Is Seidl's plan optimal for two electrons with a softened Coulomb repulsion?

On a continuous line, the unit cells from x = 0 to 9 have constant densities ρ = A 0.1, B 0.1, C 0.2, D 0.4, E 0.4, F 0.2, G 0.1, H 0.2, J 0.3. Pairs at distance d repel with w = 1/√(d² + 36). V is the least mean repulsion of any plan, a joint distribution of the 2 positions with density ρ.

Bounds on V are rounded outwards (lower ones down, upper ones up), and percentages come from the printed numbers. Numbers after “at least” are rounded down, and those after “within” up, as is the constant κ.

With ∫xρ = 9.7 and ∫x²ρ ≈ 57.87, the mean d² of a pair is at most 2(57.87 − 94.09/2) ≈ 21.7, which would need a fixed centre of mass. As w is falling and convex in d², V ≥ 0.131.

The running totals of ρ are 0.1, 0.2, 0.4, 0.8, 1.2, 1.4, 1.5, 1.7, 2. Seidl's plan puts particles where they reach t and t + 1, for t uniform in (0, 1), moving linearly through
t | positions | repulsion, at the unrounded positions
0 | 0, 4.5 | 0.133
0.1 | 1, 4.75 | 0.141
0.2 | 2, 5 | 0.149
0.4 | 3, 6 | 0.149
0.5 | 3.25, 7 | 0.141
0.7 | 3.75, 8 | 0.136
0.8 | 4, 8.33 | 0.135
1 | 4.5, 9 | 0.133
Integrating over t gives V ≤ 0.14073157. The plan would be optimal if w were convex in d, but w is concave below d ≈ 4.24. The tangent at d = 7.64 stays under w down to 0, and using it on that stretch makes w convex and gives V ≥ 0.13494189. The two differ because neighbours come within 3.00.

A plan on cell centres becomes a continuous one, with the same distances, when all particles slide together across their cells. This one gives V ≤ 0.13873:
probability | cells | d | repulsion, rounded
0.1 | AG | 6 | 0.11785
0.1 | BH | 6 | 0.11785
0.1 | CH | 5 | 0.12804
0.1 | CJ | 6 | 0.11785
0.2 | DF | 2 | 0.15811
0.2 | DJ | 5 | 0.12804
0.2 | EE | 0 | 0.16667

For a lower bound, take any plan and round each coordinate up or down at random, independently and without bias, to a mesh of spacing h. That adds a variance of h²/6 on average, so if w″ ≤ κ the repulsion rises by at most κh²/6 for each pair. Here w″ peaks at d² = 54, and κ = 0.000937 suffices. Whatever the plan, each cell's weight goes equally to its ends, giving node occupations m. So for any potential u on the nodes, the rounded plan costs at least the mesh bound, Σmu + min(repulsion − Σu), minimized over all their configurations. For h = 1, with an optimal u rounded:
x = 0, 1, 2, 3, 4, 5, 6, 7, 8, 9: m = 0.05, 0.1, 0.15, 0.3, 0.4, 0.3, 0.15, 0.15, 0.25, 0.15; u = 0, 0.00971, 0.01989, 0.03008, 0.04026, 0.04253, 0.03625, 0.02654, 0.01635, 0.00617
Rounded down, Σmu is 0.056273 and the minimum is 0.081601, with particles at 0 and 6.

Finer meshes, with upper bounds from sliding plans across cells of side h (the best of which stands for V in gap/V), give
h | nodes | mesh bound | κh²/6, rounded up | V ≥ | V ≤ | gap/V | time
1 | 10 | 0.13787 | 0.00016 | 0.13771 | 0.13873 | 0.74% | 0.02 s
1/2 | 19 | 0.138214 | 0.000040 | 0.138174 | 0.138422 | 0.18% | 0.01 s
1/4 | 37 | 0.138298 | 0.000010 | 0.138288 | 0.138355 | 0.048% | 0.02 s
1/8 | 73 | 0.1383200 | 0.0000025 | 0.1383175 | 0.1383339 | 0.012% | 0.04 s
1/16 | 145 | 0.1383253 | 0.0000007 | 0.1383246 | 0.1383289 | 0.0031% | 0.08 s
1/32 | 289 | 0.13832672 | 0.00000016 | 0.13832656 | 0.13832760 | 0.00075% | 0.2 s

In the finest mesh plan, particles come as close as 0.031, and the centre of mass has variance 0.64, against 1.7 in Seidl's. A particle's mean distance to its nearest neighbour, by its cell, is (uncertified)
cell | A | B | C | D | E | F | G | H | J
Seidl's plan | 4.12 | 3.38 | 3.00 | 3.92 | 4.08 | 3.00 | 3.38 | 4.00 | 4.38
mesh plan | 5.69 | 5.55 | 5.31 | 3.79 | 0.50 | 2.33 | 5.66 | 5.38 | 5.31

The best of these bounds are 0.13832656 ≤ V ≤ 0.13832760, so Seidl's plan is too high by at least 1.7%. Changing the range in w = 1/√(d² + s), and taking the better of the mesh h = 1/16 and the bounds from Seidl's plan:
s | V ≥ | V ≤ | Seidl's plan | which is
4 | 0.2355 | 0.2356 | 0.2356 | optimal, as the tangent at d = 2.55 leaves w unchanged at all its distances
12.25 | 0.19357 | 0.19360 | 0.19423 | too high by at least 0.32%
90.25 | 0.09597 | 0.09599 | 0.09765 | too high by at least 1.7%
324 | 0.053896 | 0.053898 | 0.054337 | too high by at least 0.81%